# Finding the square that refutes an approximate density matrix: 8 electrons in 6 orbitals of nitrosamine with its N1–H5 bond stretched to 1.15 Å

Nitrosamine (H₂N₂O, SMILES NN=O, with its heavy atoms numbered from the left), with its N1–H5 bond stretched from 1.01 to 1.15 Å. It lies in the xy plane. Bond lengths in Å: N1–N2 1.31. We keep 8 electrons in 6 localized RHF/6-31G* orbitals, and freeze the other 16. Filled in the mean field: 1 = σ(N1–N2), 2 = σ(N1–H5), 3 = p(O), 4 = pz(N1). Empty: 5 = σ*(N1–H5), 6 = σ*(N1–N2). Only the repulsion integrals that round to at least 30 millihartree in size are kept, and the mean field of the others is included in h.

H = Σ h_pq E_pq + ½ Σ (pq|rs) (E_pq E_rs − δ_qr E_ps), where E_pq = a†_p↑ a_q↑ + a†_p↓ a_q↓. It is defined by these rounded integrals, in millihartree, with h_pq = h_qp and (pq|rs) = (qp|rs) = (rs|pq). Any others are zero.
h11 = −4589, h22 = −3863, h33 = −2863, h44 = −3704, h55 = −2904, h66 = −3342, h12 = −144, h13 = −81, h16 = −303, h23 = 19, h25 = −642, h26 = −80, h35 = −36, h36 = 165, h56 = −44
(11|11) = 844, (11|22) = 461, (11|33) = 325, (11|44) = 571, (11|55) = 429, (11|66) = 751, (22|22) = 728, (22|33) = 202, (22|44) = 514, (22|55) = 649, (22|66) = 459, (33|33) = 771, (33|44) = 265, (33|55) = 197, (33|66) = 343, (44|44) = 594, (44|55) = 464, (44|66) = 545, (55|55) = 648, (55|66) = 426, (66|66) = 733
(14|14) = 55, (16|16) = 185, (24|24) = 43, (25|25) = 171
(11|25) = 125, (11|26) = 40, (11|36) = −49, (22|16) = 105, (22|25) = 65, (22|36) = −32, (33|16) = −47, (33|25) = 31, (33|35) = 36, (33|36) = 66, (44|16) = 93, (44|25) = 132, (44|36) = −35, (55|16) = 97, (66|25) = 127, (66|26) = 30, (66|36) = −45
(16|25) = 51

Proved bounds are rounded outwards. Means, estimates and other approximate numbers below are rounded one at a time, so a list of them can miss its exact total in the last digit, and one that shows as zero may just be small.

Several common approximations to the lowest energy E of 8 electrons aren't the energy of any state, so they can fall below E. When one does, its one- and two-electron density matrices must give a negative mean to some operator that is really nonnegative. The aim is to find a simple one, a square |A|² = A†A, since the same squares are what a rigorous lower bound would need.

## A trial state

H is small enough to diagonalize numerically, so we use the ground state and its energy to choose a short trial state, allowing up to six configurations and 20 determinants in all. For an upper bound, mix these configurations, where |↑↓2220⟩ means a†_1↑ a†_2↓ a†_3↑ a†_3↓ a†_4↑ a†_4↓ a†_5↑ a†_5↓ acting on the vacuum, and so on:
φ1 = |222200⟩
φ2 = |202220⟩
φ3 = |022202⟩
φ4 = |↑↑22↓↓⟩ − |↑↓22↑↓⟩ − |↓↑22↓↑⟩ + |↓↓22↑↑⟩
φ5 = |↑↓2220⟩ − |↓↑2220⟩
φ6 = |↑↓2202⟩ − |↓↑2202⟩
The determinant |222200⟩ has the energy −2·4589 − 2·3863 − 2·2863 − 2·3704 + 844 + 728 + 771 + 594 + 4·461 + 4·325 + 4·571 + 4·202 + 4·514 + 4·265 − 2·55 − 2·43 = −17945. By the Slater–Condon rules, the lower triangle of ⟨φi|H + 17945|φj⟩ is
φ1: 0
φ2: 171, 1576
φ3: 185, 0, 2453
φ4: 204, 204, 204, 9172
φ5: 0, −288, 0, 88, 3680
φ6: 0, 0, −288, 88, 0, 4414
Take ψ = 200 φ1 − 21 φ2 − 15 φ3 − 4 φ4 − 2 φ5 − φ6. Then ⟨ψ|H + 17945|ψ⟩ = −1431941 and ⟨ψ|ψ⟩ = 40740, so E ≤ −17945 − 1431941/40740 ≤ −17980.1.

## Three approximations

For each excited configuration φk, let v be its matrix element with φ1, d its diagonal element in the matrix above, and s = ⟨φk|φk⟩. Second-order (Epstein–Nesbet) perturbation theory gives it the amplitude −v/d and lowers the energy by v²/d. Treating the excitations as independent solves each 2 × 2 problem with φ1 exactly, which lowers the energy by √((d/2s)² + v²/s) − d/2s. The coupled electron pair approximation CEPA(0) keeps the couplings between the excitations, and solves Σ_l K_kl t_l = −v_k, with K the excited configurations' block of the matrix above. Each excitation then lowers the energy by −v t. We confine all three methods to these configurations, which we picked from the single and double excitations of φ1 in the ground state.

| configuration | v | d | s | second order | independent | CEPA(0) t | −v t |
| --- | --- | --- | --- | --- | --- | --- | --- |
| φ2 | 171 | 1576 | 1 | 18.55 | 18.34 | −0.1076 | 18.40 |
| φ3 | 185 | 2453 | 1 | 13.95 | 13.87 | −0.07444 | 13.77 |
| φ4 | 204 | 9172 | 4 | 4.54 | 4.53 | −0.0181 | 3.69 |
| φ5 | 0 | 3680 | 2 | 0.00 | 0.00 | −0.008 | 0.00 |
| φ6 | 0 | 4414 | 2 | 0.00 | 0.00 | −0.004 | 0.00 |

The energies are about −17982.0 from second-order perturbation theory, −17981.7 from independent excitations and −17980.9 from CEPA(0). Diagonalizing gives E ≈ −17980.8 (computed, not proved), so all three are too low. Consider second-order perturbation theory.

## Its density matrices

For u = φ1 + t φk, and E₁ the energy of φ1, ⟨u|H − E₁|u⟩ is 2tv + t²d, which is −v²/d at t = −v/d. So the method's energy is Σ w ⟨u|H|u⟩ for these unnormalized vectors u and weights w, with the amplitudes rounded:
u1 = φ1 − 0.109 φ2, with w = 1
u2 = φ1 − 0.075 φ3, with w = 1
u3 = φ1 − 0.022 φ4, with w = 1
u4 = φ1, with w = −2.019442
The last weight makes Σ w ⟨u|u⟩ = 1. With these rounded amplitudes, taking the means of all one- and two-electron operators by the same rule gives the energy −17982.0 and the occupations (1.987, 1.974, 2.000, 2.000, 0.026, 0.013), after rounding. Only φ1 has a negative weight. So a square can be negative only if it is smaller on the other vectors, taken together, than on φ1, for their lengths.

## The search

Let P_pp = a_p↓ a_p↑ and P_pq = a_q↓ a_p↑ + a_p↓ a_q↑ remove singlet pairs, let R_pq = (√2 a_q↑ a_p↑, a_q↓ a_p↑ + a_q↑ a_p↓, √2 a_q↓ a_p↓) remove a triplet pair, and let S_pq = ½ a_p† σ a_q, with σ the Pauli matrices. Write P12 for P_pq with p = 1 and q = 2, and so on, and sum a vector's square over its components. Squares of the P and R make up the D condition, those of their adjoints the Q condition, and those of the E and S the G condition. In each of the six types P, R, P†, R†, E and S, start from an operator A that annihilates φ1, and an operator B that takes φ1, or another configuration, to the same place as A takes an excited configuration. The mean of |A + cB|² is least at c = −⟨A†B⟩/⟨B†B⟩, where it is ⟨A†A⟩ − ⟨A†B⟩²/⟨B†B⟩. To find such pairs, compute these means for every A that annihilates φ1 and every B of its type that doesn't, apart from the E_pp and S_pp.

Of the 18 pairs with |⟨A†B⟩| > 0.02 and ⟨B†B⟩ > 0.1, the table has the eight with the largest ⟨A†B⟩²/⟨B†B⟩, taking at most two of each type.

| A | B | ⟨A†A⟩ | ⟨A†B⟩ | ⟨B†B⟩ | least mean |
| --- | --- | --- | --- | --- | --- |
| P55 | P22 | 0.01188 | −0.10900 | 0.98618 | −0.0002 |
| P66 | P11 | 0.00562 | −0.07500 | 0.99244 | 0.0000 |
| P11† | P66† | 0.00562 | −0.07500 | 0.99244 | 0.0000 |
| P22† | P55† | 0.01188 | −0.10900 | 0.98618 | −0.0002 |
| E16 | E61 | 0.0151 | −0.1500 | 1.9887 | 0.0038 |
| E25 | E52 | 0.0276 | −0.2180 | 1.9762 | 0.0036 |
| S16 | S61 | 0.0084 | 0.1125 | 1.4887 | −0.0001 |
| S25 | S52 | 0.0178215 | 0.1635000 | 1.4792745 | −0.0002 |

An operator can take part in several excitations, and then it needs a partner for each. So in each type, take up to ten operators from the leading pairs, and try every set of two to four of them that has an A and a B and is connected by means above 0.02 in size. The best set is the one whose matrix of means ⟨X†Y⟩ has the lowest eigenvalue, after a penalty for each extra operator. Of the 23 sets tried, here is the best in each type, unless it has only two operators, with the lower triangle of its matrix of means.

For moving an electron:
E16: 0.0151
E25: 0.0000, 0.0276
E52: −0.0880, −0.2180, 1.9762
E61: −0.1500, −0.0880, 0.0000, 1.9887
Before rounding, its lowest eigenvalue is about −0.0162.

## A negative square

Among the best sets of each type, the most negative eigenvalue is about −0.0162, and comes from moving an electron. Rounding its eigenvector gives the square
|E16 + E25 + 0.15 E52 + 0.12 E61|²
Its matrix elements ⟨u|·|u⟩ in u1, u2, u3 and u4 are about 0.03250, 0.04930, 0.03417 and 0.07380. With their weights these add up to about −0.03306, and exact arithmetic confirms that the sum is negative. In ψ, which is a real state, the same square has the mean 0.00153.

## Result

So it is proved that no state, pure or mixed, has these density matrices: they break the G condition. The lowest eigenvalues of the whole D, Q and G matrices, in these operators, are about −0.0002, −0.0002 and −0.0162. Imposing all three conditions and minimizing gives a lower bound of about −17981.0 (computed, not proved), which rules out the approximate energy too, by 1.0.

# The same method for 8 electrons in 6 orbitals of nitrosamine with its N1–H5 bond stretched to 1.40 Å

Nitrosamine (H₂N₂O, SMILES NN=O, with its heavy atoms numbered from the left), with its N1–H5 bond stretched from 1.01 to 1.40 Å. It lies in the xy plane. Bond lengths in Å: N1–N2 1.31. We keep 8 electrons in 6 localized RHF/6-31G* orbitals, and freeze the other 16. Filled in the mean field: 1 = σ(N1–N2), 2 = σ(N1–H5), 3 = p(O), 4 = pz(N1). Empty: 5 = σ*(N1–H5), 6 = σ*(N1–N2). Only the repulsion integrals that round to at least 30 millihartree in size are kept, and the mean field of the others is included in h.

H = Σ h_pq E_pq + ½ Σ (pq|rs) (E_pq E_rs − δ_qr E_ps), where E_pq = a†_p↑ a_q↑ + a†_p↓ a_q↓. It is defined by these rounded integrals, in millihartree, with h_pq = h_qp and (pq|rs) = (qp|rs) = (rs|pq). Any others are zero.
h11 = −4547, h22 = −3569, h33 = −2851, h44 = −3653, h55 = −2858, h66 = −3298, h12 = −131, h13 = −81, h15 = 32, h16 = −283, h23 = 22, h25 = −688, h26 = −77, h35 = −44, h36 = 161, h56 = −42
(11|11) = 843, (11|22) = 442, (11|33) = 325, (11|44) = 572, (11|55) = 407, (11|66) = 749, (22|22) = 644, (22|33) = 199, (22|44) = 486, (22|55) = 589, (22|66) = 438, (33|33) = 768, (33|44) = 266, (33|55) = 194, (33|66) = 343, (44|44) = 595, (44|55) = 435, (44|66) = 546, (55|55) = 609, (55|66) = 402, (66|66) = 732
(14|14) = 56, (16|16) = 184, (24|24) = 38, (25|25) = 173
(11|15) = −32, (11|25) = 133, (11|26) = 39, (11|36) = −49, (22|16) = 96, (22|25) = 69, (22|36) = −30, (33|16) = −47, (33|25) = 35, (33|35) = 44, (33|36) = 66, (44|16) = 92, (44|25) = 141, (44|36) = −35, (55|16) = 87, (66|25) = 134, (66|36) = −45
(16|25) = 51

Several common approximations to the lowest energy E of 8 electrons aren't the energy of any state, so they can fall below E.

## A trial state

H is small enough to diagonalize numerically, so we use the ground state and its energy to choose a short trial state, allowing up to six configurations and 20 determinants in all. For an upper bound, mix these configurations, where |↑↓2220⟩ means a†_1↑ a†_2↓ a†_3↑ a†_3↓ a†_4↑ a†_4↓ a†_5↑ a†_5↓ acting on the vacuum, and so on:
φ1 = |222200⟩
φ2 = |202220⟩
φ3 = |022202⟩
φ4 = |↑↑22↓↓⟩ − |↑↓22↑↓⟩ − |↓↑22↓↑⟩ + |↓↓22↑↑⟩
φ5 = |↑↓2220⟩ − |↓↑2220⟩
φ6 = |2↑22↓0⟩ − |2↓22↑0⟩
The determinant |222200⟩ has the energy −2·4547 − 2·3569 − 2·2851 − 2·3653 + 843 + 644 + 768 + 595 + 4·442 + 4·325 + 4·572 + 4·199 + 4·486 + 4·266 − 2·56 − 2·38 = −17418. By the Slater–Condon rules, the lower triangle of ⟨φi|H + 17418|φj⟩ is
φ1: 0
φ2: 173, 1099
φ3: 184, 0, 2451
φ4: 204, 204, 204, 8220
φ5: 0, −262, 0, 84, 2922
φ6: −2, −140, 0, −40, 0, 1370
Take ψ = 100 φ1 − 15 φ2 − 7 φ3 − 2 φ4 − φ5 − φ6. Then ⟨ψ|H + 17418|ψ⟩ = −447186 and ⟨ψ|ψ⟩ = 10294, so E ≤ −17418 − 447186/10294 ≤ −17461.4.

## Three approximations

| configuration | v | d | s | second order | independent | CEPA(0) t | −v t |
| --- | --- | --- | --- | --- | --- | --- | --- |
| φ2 | 173 | 1099 | 1 | 27.2 | 26.6 | −0.159 | 27.5 |
| φ3 | 184 | 2451 | 1 | 13.8 | 13.7 | −0.0735 | 13.5 |
| φ4 | 204 | 8220 | 4 | 5.1 | 5.1 | −0.019 | 3.9 |
| φ5 | 0 | 2922 | 2 | 0.0 | 0.0 | −0.014 | 0.0 |
| φ6 | −2 | 1370 | 2 | 0.0 | 0.0 | −0.015 | 0.0 |

The energies are about −17464.1 from second-order perturbation theory, −17463.4 from independent excitations and −17462.9 from CEPA(0). Diagonalizing gives E ≈ −17462.5 (computed, not proved), so all three are too low. Consider second-order perturbation theory.

## Its density matrices

For u = φ1 + t φk, and E₁ the energy of φ1, ⟨u|H − E₁|u⟩ is 2tv + t²d, which is −v²/d at t = −v/d. So the method's energy is Σ w ⟨u|H|u⟩ for these unnormalized vectors u and weights w, with the amplitudes rounded:
u1 = φ1 − 0.157 φ2, with w = 1
u2 = φ1 − 0.075 φ3, with w = 1
u3 = φ1 − 0.025 φ4, with w = 1
u4 = φ1 + 0.001 φ6, with w = 1
u5 = φ1, with w = −3.032776
With these rounded amplitudes, taking the means of all one- and two-electron operators by the same rule gives the energy −17464.1 and the occupations (1.986, 1.948, 2.000, 2.000, 0.052, 0.014), after rounding. Only φ1 has a negative weight. So a square can be negative only if it is smaller on the other vectors, taken together, than on φ1, for their lengths.

## The search

Of the 18 pairs with |⟨A†B⟩| > 0.02 and ⟨B†B⟩ > 0.1, the table has the eight with the largest ⟨A†B⟩²/⟨B†B⟩, taking at most two of each type.

| A | B | ⟨A†A⟩ | ⟨A†B⟩ | ⟨B†B⟩ | least mean |
| --- | --- | --- | --- | --- | --- |
| P55 | P22 | 0.0246 | −0.1570 | 0.9728 | −0.0007 |
| P66 | P11 | 0.005625 | −0.075000 | 0.991875 | 0.0000 |
| P11† | P66† | 0.005625 | −0.075000 | 0.991875 | 0.0000 |
| P22† | P55† | 0.0246 | −0.1570 | 0.9728 | −0.0007 |
| E16 | E61 | 0.01625 | −0.15000 | 1.98875 | 0.0049 |
| E25 | E52 | 0.0543 | −0.3140 | 1.9507 | 0.0038 |
| S16 | S61 | 0.0084 | 0.1125 | 1.4878 | −0.0001 |
| S25 | S52 | 0.0370 | 0.2355 | 1.4593 | −0.0010 |

Of the 23 sets tried, here is the best in each type, unless it has only two operators, with the lower triangle of its matrix of means.

For moving an electron:
E16: 0.0163
E25: 0.0000, 0.0543
E52: −0.1000, −0.3140, 1.9507
E61: −0.1500, −0.1000, 0.0000, 1.9887
Before rounding, its lowest eigenvalue is about −0.0237.

## A negative square

Among the best sets of each type, the most negative eigenvalue is about −0.0237, and comes from moving an electron. Rounding its eigenvector gives the square
|0.99 E16 + E25 + 0.21 E52 + 0.12 E61|²
Its matrix elements ⟨u|·|u⟩ in u1, u2, u3, u4 and u5 are about 0.03513, 0.09288, 0.06161, 0.11700 and 0.11700. With their weights these add up to about −0.04821, and exact arithmetic confirms that the sum is negative. In ψ, which is a real state, the same square has the mean 0.00373.

## Result

So it is proved that no state, pure or mixed, has these density matrices: they break the G condition. The lowest eigenvalues of the whole D, Q and G matrices, in these operators, are about −0.0007, −0.0007 and −0.0237. Imposing all three conditions and minimizing gives a lower bound of about −17462.9 (computed, not proved), which rules out the approximate energy too, by 1.2.

# The same method for 8 electrons in 6 orbitals of nitrosamine with its N1–H5 bond stretched to 1.65 Å

Nitrosamine (H₂N₂O, SMILES NN=O, with its heavy atoms numbered from the left), with its N1–H5 bond stretched from 1.01 to 1.65 Å. It lies in the xy plane. Bond lengths in Å: N1–N2 1.31. We keep 8 electrons in 6 localized RHF/6-31G* orbitals, and freeze the other 16. Filled in the mean field: 1 = σ(N1–N2), 2 = σ(N1–H5), 3 = p(O), 4 = πz(N1–N2). Empty: 5 = σ*(N1–H5), 6 = σ*(N1–N2). Only the repulsion integrals that round to at least 30 millihartree in size are kept, and the mean field of the others is included in h.

H = Σ h_pq E_pq + ½ Σ (pq|rs) (E_pq E_rs − δ_qr E_ps), where E_pq = a†_p↑ a_q↑ + a†_p↓ a_q↓. It is defined by these rounded integrals, in millihartree, with h_pq = h_qp and (pq|rs) = (qp|rs) = (rs|pq). Any others are zero.
h11 = −4514, h22 = −3354, h33 = −2841, h44 = −3614, h55 = −2777, h66 = −3264, h12 = −122, h13 = −81, h15 = 40, h16 = −269, h23 = 25, h25 = −728, h26 = −75, h35 = −53, h36 = 102, h56 = −39
(11|11) = 840, (11|22) = 428, (11|33) = 324, (11|44) = 573, (11|55) = 386, (11|66) = 748, (22|22) = 583, (22|33) = 196, (22|44) = 465, (22|55) = 539, (22|66) = 422, (33|33) = 764, (33|44) = 267, (33|55) = 191, (33|66) = 343, (44|44) = 595, (44|55) = 409, (44|66) = 548, (55|55) = 572, (55|66) = 381, (66|66) = 732
(14|14) = 56, (16|16) = 184, (24|24) = 34, (25|25) = 174
(11|15) = −40, (11|25) = 140, (11|26) = 38, (11|36) = −50, (22|16) = 89, (22|25) = 73, (33|16) = −47, (33|25) = 38, (33|35) = 53, (33|36) = 66, (44|16) = 92, (44|25) = 149, (44|36) = −35, (55|16) = 78, (66|15) = −34, (66|25) = 141, (66|36) = −45
(16|25) = 52

Several common approximations to the lowest energy E of 8 electrons aren't the energy of any state, so they can fall below E.

## A trial state

H is small enough to diagonalize numerically, so we use the ground state and its energy to choose a short trial state, allowing up to six configurations and 20 determinants in all. For an upper bound, mix these configurations, where |↑↓2220⟩ means a†_1↑ a†_2↓ a†_3↑ a†_3↓ a†_4↑ a†_4↓ a†_5↑ a†_5↓ acting on the vacuum, and so on:
φ1 = |222200⟩
φ2 = |202220⟩
φ3 = |022202⟩
φ4 = |↑↑22↓↓⟩ − |↑↓22↑↓⟩ − |↓↑22↓↑⟩ + |↓↓22↑↑⟩
φ5 = |↑↓2220⟩ − |↓↑2220⟩
φ6 = |2↑22↓0⟩ − |2↓22↑0⟩
The determinant |222200⟩ has the energy −2·4514 − 2·3354 − 2·2841 − 2·3614 + 840 + 583 + 764 + 595 + 4·428 + 4·324 + 4·573 + 4·196 + 4·465 + 4·267 − 2·56 − 2·34 = −17032. By the Slater–Condon rules, the lower triangle of ⟨φi|H + 17032|φj⟩ is
φ1: 0
φ2: 174, 799
φ3: 184, 0, 2456
φ4: 208, 208, 208, 7640
φ5: 0, −244, 0, 78, 2458
φ6: −2, −148, 0, −48, 0, 1070
Take ψ = 100 φ1 − 21 φ2 − 7 φ3 − 2 φ4 − 2 φ5 − 3 φ6. Then ⟨ψ|H + 17032|ψ⟩ = −563475 and ⟨ψ|ψ⟩ = 10532, so E ≤ −17032 − 563475/10532 ≤ −17085.5.

## Three approximations

| configuration | v | d | s | second order | independent | CEPA(0) t | −v t |
| --- | --- | --- | --- | --- | --- | --- | --- |
| φ2 | 174 | 799 | 1 | 37.892 | 36.248 | −0.225022 | 39.154 |
| φ3 | 184 | 2456 | 1 | 13.785 | 13.709 | −0.073303 | 13.488 |
| φ4 | 208 | 7640 | 4 | 5.663 | 5.646 | −0.01907 | 3.967 |
| φ5 | 0 | 2458 | 2 | 0.000 | 0.000 | −0.022 | 0.000 |
| φ6 | −2 | 1070 | 2 | 0.004 | 0.004 | −0.030 | −0.060 |

The energies are about −17089.3 from second-order perturbation theory, −17087.6 from independent excitations and −17088.5 from CEPA(0). Diagonalizing gives E ≈ −17087.0 (computed, not proved), so all three are too low. Consider second-order perturbation theory.

## Its density matrices

For u = φ1 + t φk, and E₁ the energy of φ1, ⟨u|H − E₁|u⟩ is 2tv + t²d, which is −v²/d at t = −v/d. So the method's energy is Σ w ⟨u|H|u⟩ for these unnormalized vectors u and weights w, with the amplitudes rounded:
u1 = φ1 − 0.218 φ2, with w = 1
u2 = φ1 − 0.075 φ3, with w = 1
u3 = φ1 − 0.027 φ4, with w = 1
u4 = φ1 + 0.002 φ6, with w = 1
u5 = φ1, with w = −3.056073
With these rounded amplitudes, taking the means of all one- and two-electron operators by the same rule gives the energy −17089.3 and the occupations (1.986, 1.902, 2.000, 2.000, 0.098, 0.014), after rounding. Only φ1 has a negative weight. So a square can be negative only if it is smaller on the other vectors, taken together, than on φ1, for their lengths.

## The search

Of the 18 pairs with |⟨A†B⟩| > 0.02 and ⟨B†B⟩ > 0.1, the table has the eight with the largest ⟨A†B⟩²/⟨B†B⟩, taking at most two of each type.

| A | B | ⟨A†A⟩ | ⟨A†B⟩ | ⟨B†B⟩ | least mean |
| --- | --- | --- | --- | --- | --- |
| P55 | P22 | 0.0475 | −0.2180 | 0.9496 | −0.0025 |
| P66 | P11 | 0.005625 | −0.075000 | 0.991459 | 0.0000 |
| P11† | P66† | 0.005625 | −0.075000 | 0.991459 | 0.0000 |
| P22† | P55† | 0.0475 | −0.2180 | 0.9496 | −0.0025 |
| E16 | E61 | 0.0171 | −0.1500 | 1.9887 | 0.0058 |
| E25 | E52 | 0.1009 | −0.4360 | 1.9050 | 0.0011 |
| S16 | S61 | 0.0084 | 0.1125 | 1.4872 | −0.0001 |
| S25 | S52 | 0.0713 | 0.3270 | 1.4243 | −0.0038 |

Of the 23 sets tried, here is the best in each type, unless it has only two operators, with the lower triangle of its matrix of means.

For moving an electron:
E16: 0.0171
E25: 0.0000, 0.1009
E52: −0.1080, −0.4360, 1.9050
E61: −0.1500, −0.1080, 0.0000, 1.9887
Before rounding, its lowest eigenvalue is about −0.0338.

## A negative square

Among the best sets of each type, the most negative eigenvalue is about −0.0338, and comes from moving an electron. Rounding its eigenvector gives the square
|0.96 E16 + E25 + 0.28 E52 + 0.12 E61|²
Its matrix elements ⟨u|·|u⟩ in u1, u2, u3, u4 and u5 are about 0.037857, 0.162290, 0.113367, 0.185617 and 0.185600. With their weights these add up to about −0.06808, and exact arithmetic confirms that the sum is negative. In ψ, which is a real state, the same square has the mean 0.01036.

## Result

So it is proved that no state, pure or mixed, has these density matrices: they break the G condition. The lowest eigenvalues of the whole D, Q and G matrices, in these operators, are about −0.0025, −0.0025 and −0.0338. Imposing all three conditions and minimizing gives a lower bound of about −17087.4 (computed, not proved), which rules out the approximate energy too, by 1.9.